Particular solutions in a convex pentagon

The vertices are A(0, 0), B(4, 1), C(5, 2), D(2, 5) and E(0, 4), anticlockwise. Enclose the lowest eigenvalues of the continuum −∇² with hard walls.

Bounds are rounded outwards (lower ones down, upper ones up), and the relative error ε is rounded up.

In polar coordinates about a corner, with θ = 0 on the next side and continuous across the polygon, write [ν] = J_ν(1.12r) sin νθ. If ν is a multiple of 180°/angle, this vanishes on both adjacent sides. The sum u of the terms below solves −∇²u = 1.12²u exactly, and is fitted to be small on the walls. Every fit starts from an accurate finite-element estimate of the level.

corner | angle | terms | r, θ at (2, 2.5) | value there
A | 75.96° | −0.66[2.370] − 0.13[4.739] | 3.202, 37.3° | −0.306
B | 149.04° | 1.18[1.208] + 1.32[2.416] − 0.37[3.623] | 2.500, 98.1° | 0.046
C | 90° | 0.24[2] + 1.13[4] | 3.041, 35.5° | 0.238
D | 108.43° | −0.6[1.660] + 2.05[3.320] | 2.500, 63.4° | −0.512
E | 116.57° | 2.35[1.544] + 2.7[3.088] − 3.47[4.633] | 2.500, 53.1° | 1.533

side | u at its midpoint, corner by corner | proved bound on its size along the side
AB | −0.205 − 0.349 + 0.585 = 0.031 | 0.033
BC | −0.0268 − 0.4371 + 0.4720 = 0.0081 | 0.014
CD | −0.037 + 0.897 − 0.866 = −0.006 | 0.031
DE | −0.011 − 0.329 + 0.350 = 0.010 | 0.028
EA | −0.654 − 0.035 + 0.694 = 0.005 | 0.023

On the disc of radius 1.75 about (2, 2.5), the angular mean of u is 0.999 J₀(1.12r), whose square integrates to 0.999²π×1.75²(J₀² + J₁²), with J₀ = 0.247 and J₁ = 0.579 at the rim. So ‖u‖ ≥ 1.95. Then ε = (wall maximum)√area/‖u‖ ≤ 0.033√16/1.95 ≤ 0.068, and Moler–Payne puts a level between 1.12²/(1 ± ε), in [1.17, 1.35]. It is λ₁, since finite elements prove λ₂ ≥ 2.93. Longer sums, with the wavenumber refitted, give:

terms | relative error ε | lower | upper | time
16 | 0.012 | 1.252 | 1.283 | 90 ms
24 | 0.00073 | 1.2662 | 1.2681 | 0.1 s
32 | 2.3×10⁻⁵ | 1.267127 | 1.267186 | 0.2 s
40 | 2.7×10⁻⁶ | 1.2671532 | 1.2671601 | 0.2 s
48 | 2.5×10⁻⁷ | 1.26715633 | 1.26715697 | 0.2 s

With one corner left out and all 32 terms placed at the others, ε is 0.013 without B (ν = 1.208), 0.0079 without E (ν = 1.544), 0.0050 without D (ν = 1.660), 0.00052 without A (ν = 2.370) and 0.00014 without C (ν = 2).

Higher levels are enclosed in the same way, and numbered by finite-element bounds on their neighbours.

level | the one before ≤ | the next ≥ | ε, 48 terms | enclosure
2 | 1.27 | 3.16 | 1.6×10⁻⁶ | 2.9631317 to 2.9631413
3 | 2.97 | 5.19 | 2.8×10⁻⁷ | 3.1908122 to 3.1908141
4 | 3.20 | 5.74 | 4.6×10⁻⁶ | 5.270184 to 5.270233